Finite-size gap criteria for a qutrit chain with a matrix-product ground state

On an infinite chain with the states |0⟩, |1⟩, |2⟩, Ω has amplitudes ⋯A(s₁)A(s₂)⋯, where
A(0) = [[1,−1], [−1,2]]
A(1) = [[1,1], [−2,1]]
A(2) = [[2,1], [1,2]]
In H = Σhᵢ, each h projects 2 adjacent sites on the kernel of their density matrix in Ω. Bound the bulk gap Δ.

All bounds are rounded outwards (lower ones down, upper ones up). The percentage width comes from the printed bounds, as does the percentage after “at least”, which is rounded down.

The entries of A(s₁)A(s₂) give the 2-site states that occur in Ω:
(1,1): 2|00⟩ + 3|01⟩ + |02⟩ − |11⟩ + 3|12⟩ + |20⟩ + 5|22⟩
(1,2): −3|00⟩ − |02⟩ + |10⟩ + 2|11⟩ + 3|12⟩ + 3|21⟩ + 4|22⟩
(2,1): −3|00⟩ − 5|01⟩ − 3|10⟩ − 4|11⟩ − 3|12⟩ − |20⟩ − 3|21⟩ + 4|22⟩
(2,2): 5|00⟩ + |01⟩ + 3|02⟩ + 4|10⟩ − |11⟩ + 3|20⟩ + 3|21⟩ + 5|22⟩
They span 4 of 9 dimensions. Products of length 2 span all 2×2 matrices and 3 sites have exactly 4 zero-energy states. So on any longer stretch those differ only by their end indices, and Ω is the infinite chain's only one. The range of h is the orthogonal complement, spanned by these vectors:
|00⟩ + |01⟩ − |02⟩ − |10⟩ + |11⟩ − 2|12⟩ − 2|20⟩ + |21⟩ + |22⟩
2|00⟩ − |01⟩ − 3|02⟩ − 3|10⟩ + 2|20⟩ + 2|21⟩
2|00⟩ − |01⟩ − 4|02⟩ + 2|10⟩ + |11⟩ − |20⟩ − 2|21⟩ + |22⟩
|00⟩ − 2|01⟩ + 3|02⟩ − 3|10⟩ + 3|11⟩ + |12⟩ + |20⟩
2|00⟩ − 2|01⟩ + |02⟩ + |10⟩ + 2|12⟩ − 5|20⟩

H² is H plus anticommutators, and only those of overlapping terms can be negative. Projectors obey {h₁,h₂} ≥ −c(h₁ + h₂), where c² is the largest eigenvalue x < 1 of h₁h₂. Its distinct blocks with such an x above 0:
On the 27 states connected to |000⟩ h₁ and h₂ have ranks 15 and 15; x = 0.5715
So c ≤ 0.756: H² ≥ (1 − 2c)H has coefficient −0.512 and fails.

Finite-size criteria. Let εₘ be the least nonzero level of m consecutive terms. Here ε₅ ≥ 0.1092, so for weights wⱼ the translates of (Σwⱼhⱼ)² sum to at least ε₅(Σwⱼ)²H/5, by Cauchy–Schwarz. That sum counts the products of terms n apart with weight qₙ = Σwⱼwⱼ₊ₙ. Compared with q₁H², it lacks only products of commuting terms, which are ≥ 0, and h² = h bounds its excess.
Knabe's flat weights: w = (1, 1, 1, 1, 1), q = (5, 4, 3, 2, 1), so 4H² + H ≥ (5²/5)·0.1092H, which is empty unless ε₅ > 1/5.
Gosset and Mozgunov's j(m + 1 − j): w = (5, 8, 9, 8, 5), q = (259, 224, 154, 80, 25), so 224H² + 35H ≥ (35²/5)·0.1092H, which is empty unless ε₅ > 1/7.

The transfer map E(X) = ΣA(s)XA(s)ᵀ is [[6,2,2,3], [−1,7,0,1], [−1,0,7,1], [6,−2,−2,9]] on X₁₁,X₁₂,X₂₁,X₂₂. From (x − 7)(x − 12)(x² − 10x + 29) = 0 its top eigenvalue is λ = 12, with left eigenvector L = diag(1, 1) and right R = [[19,3], [3,34]]. The next in modulus is 7, so the correlation length is 1.86.

One site has density matrix [[190,76,118], [76,157,102], [118,102,289]]/636. A single mode Σₓe^(ikx)(Oₓ − ⟨O⟩)Ω is orthogonal to Ω, so Δ is at most its energy f/S, where f and S are the Fourier sums over all x of ⟨O₀†HOₓ⟩ and of the connected Cₓ = ⟨O₀†Oₓ⟩. Cₓ and S come from unrounded values:
O | ⟨O⟩ | C₀, C₁, C₂ | f | k | S | Δ ≤
|0⟩⟨0| | 95/318 | 0.209, 0.0781, 0.0516 | 0.151 − 0.0141 cos k | 0 | 0.561 | 0.245
|0⟩⟨1| | 19/159 | 0.233, 0.0330, 0.0175 | 0.2326 − 0.06935 cos k | 0 | 0.3848 | 0.425
|0⟩⟨2| | 59/318 | 0.420, 0.00659, 0.000223 | 0.585 − 0.123 cos k | 0 | 0.423 | 1.10
|1⟩⟨0| | 19/159 | 0.284, 0.0330, 0.0175 | 0.290 − 0.109 cos k | 0 | 0.437 | 0.415
|1⟩⟨1| | 157/636 | 0.186, 0.00523, 0.000733 | 0.2370 − 0.07495 cos k | 0 | 0.1946 | 0.833
|1⟩⟨2| | 17/106 | 0.429, 0.0368, 0.0245 | 0.438 − 0.136 cos k | 0 | 0.634 | 0.477
|2⟩⟨0| | 59/318 | 0.264, 0.00659, 0.000223 | 0.352 − 0.0718 cos k | 0 | 0.267 | 1.05
|2⟩⟨1| | 17/106 | 0.221, 0.0368, 0.0245 | 0.213 − 0.0511 cos k | 0 | 0.427 | 0.380
|2⟩⟨2| | 289/636 | 0.248, 0.110, 0.0608 | 0.1749 − 0.002980 cos k | 0 | 0.6775 | 0.254
Optimizing a plane wave of one tensor B that replaces the A's on 1, 2, 3, 4, 5 sites (8, 24, 72, 216, 648 parameters, 2 s) gives Δ ≤ 0.103, 0.0902, 0.0873, 0.0864, 0.0861 at k = 0.

The lower bounds from each length follow, but no length makes a finite-size criterion positive. A semidefinite program also finds a γ for which H² − γH splits into positive m-term pieces and positive distant products, so Δ ≥ γ.
m | largest matrix | εₘ ≥ | unknowns in the program | γ | seconds
2 | 27 | 0.2440 | 15 | fails (≈ −0.26) | 0.01
3 | 81 | 0.1589 | 276 | 0.0188 | 0.1
4 | 243 | 0.1246 | 3003 | 0.0658 | 9
5 | 729 | 0.1092 | – | not run | 0.4

So 0.0658 ≤ Δ ≤ 0.0861, a width of 24% of the upper bound. The level ε₅ exceeds Δ by at least 26%.

Multiplying A(2) by t and rebuilding h gives these brackets, from γ on 3 terms and B on 4 sites:
t | correlation length | Δ
1/3 | 1.38 | 0.00373 to 0.0194
1/2 | 1.50 | 0.0174 to 0.0415
1 | 1.86 | 0.0188 to 0.0864
2 | 1.20 | 0 to 0.0640
3 | 1.03 | 0 to 0.0569